How much charge puts BH⁵⁺'s 2pπ level at −3.125?

An electron in ℝ³ has H = −½Δ − λ(5/r_A + 1/r_B) in atomic units, with A and B fixed 0.8 apart. 2pπ is the lowest level with axial angular momentum 1. We enclose the coupling λ at which its energy is −3.125.

Bounds are rounded outwards (lower ones down, upper ones up), and the denominator ⟨P·WP⟩ is rounded down. Gaps come from the printed bounds.

Put ξ = (r_A+r_B)/0.8, η = (r_B−r_A)/0.8 and ψ = (x+iy)e^(−ξ)P(ξ,η), with AB along z. Times 2r_Ar_B, the equation becomes LP = λWP, with W = 4.8ξ + 3.2η ≥ 1.6 and
LP = −(ξ²−1)(P_ξξ − 2P_ξ) − 4ξ(P_ξ − P) − (1−η²)(P_ηη − P) + 4ηP_η.
L is symmetric for the weight [(ξ²−1)(1−η²)]e^(−2ξ), under which ξ and η are independent, with ⟨ξ⟩ = 13/6, ⟨ξ²⟩ = 16/3, ⟨η²⟩ = 1/5, ⟨η⁴⟩ = 3/35, ⟨η⁶⟩ = 1/21 and ⟨η⁸⟩ = 1/33.

λ is the lowest eigenvalue of this problem, and Temple's bound needs a floor ρ under the second. The values of 1/λ are the eigenvalues of the attraction relative to −½Δ + 3.125. For one charge Z they are (2/5)Z times 1/2 (once), 1/3, 1/4, …, from hydrogen's levels at m = 1. By Weyl's inequality, the sum's second is at most A's second plus B's first. So 1/λ₂ ≤ (2)(1/3) + (2/5)(1/2), and ρ = 15/13 will do. Adding the two top ones already gives λ ≥ 5/6.

L acts as
L(1) = 1 + 4ξ − η²,
L(η) = 5η + 4ξη − η³,
L(η²) = −2 + 11η² + 4ξη² − η⁴,
so P = 4 + 3η + η² has LP = 2 + 16ξ + 15η + 12ξη + 7η² + 4ξη² − 3η³ − η⁴ and WP = 19.2ξ + 12.8η + 14.4ξη + 9.6η² + 4.8ξη² + 3.2η³.
Then ⟨P·LP⟩/⟨P·WP⟩ ≈ 191.314/219.657, the mean, is between 0.8709 and 0.871, so λ ≤ 0.871. The residual f = LP − 0.87WP is
2 − 0.704ξ + 3.864η − 0.528ξη − 1.352η² − 0.176ξη² − 5.784η³ − η⁴.
Averaged over η, f² is about 3.639 − 2.690ξ + 0.6036ξ², and its exact coefficients give ⟨f²⟩ ≤ 1.03. The variance is at most ⟨f²/W⟩/⟨P·WP⟩, and W ≥ 1.6 puts that under 1.03/(1.6×219.657) ≤ 0.00294. Temple's bound, mean − variance/(ρ − mean), is λ ≥ 0.8709 − 0.00294/(15/13 − 0.871) ≥ 0.860.

Goerisch's device recovers what W ≥ 1.6 wastes: for any polynomial w, ⟨f²/W⟩ ≤ 2⟨fw⟩ − ⟨Ww²⟩ + ⟨(f−Ww)²⟩/1.6. From 0.644 at w = 0, the best w of degrees (0,1) in ξ and η gives 0.626 (λ ≥ 0.8608), (1,2) gives 0.267 (λ ≥ 0.8666), (1,4) gives 0.133 (λ ≥ 0.8687), (2,6) gives 0.103 (λ ≥ 0.8692) and (4,8) gives 0.0948 (λ ≥ 0.8693).

At w = 0, dropping any term but the 4 from 4 + 3η + η² leaves [0.403, 0.911] without 3η and [0.786, 0.875] without η².

Lehmann's method maximizes Temple's bound over all P of given degrees in ξ and η, still with ρ = 15/13. The small w has the same degrees as P, and the large w, which the gap refers to, one more in ξ and two more in η. Each row raises whichever degree turns out to help more.
degrees | λ ≥ (small w) | λ ≥ (large w) | λ ≤ | gap/λ | time
(0,0) | 0.479 | 0.815 | 0.911 | 11% | 2 ms
(0,1) | 0.825 | 0.861 | 0.874 | 1.5% | 3 ms
(0,2) | 0.8639 | 0.8689 | 0.8709 | 0.23% | 4 ms
(1,2) | 0.86824 | 0.86977 | 0.87058 | 0.093% | 10 ms
(1,3) | 0.86997 | 0.87030 | 0.87047 | 0.020% | 20 ms
(2,3) | 0.870287 | 0.870397 | 0.870446 | 0.0056% | 40 ms
(2,4) | 0.870371 | 0.870417 | 0.870444 | 0.0031% | 50 ms
(3,4) | 0.8704255 | 0.8704359 | 0.8704422 | 0.00072% | 0.1 s
(4,4) | 0.8704367 | 0.8704401 | 0.8704420 | 0.00022% | 0.2 s

By scaling, charges 5 and 1 at the distance 0.8λ have the energy (−3.125)/λ². By the virial theorem, distance times energy falls as they part, so BH⁵⁺ at 0.8 has 2pπ below (−3.125)/0.870442 ≤ −3.590.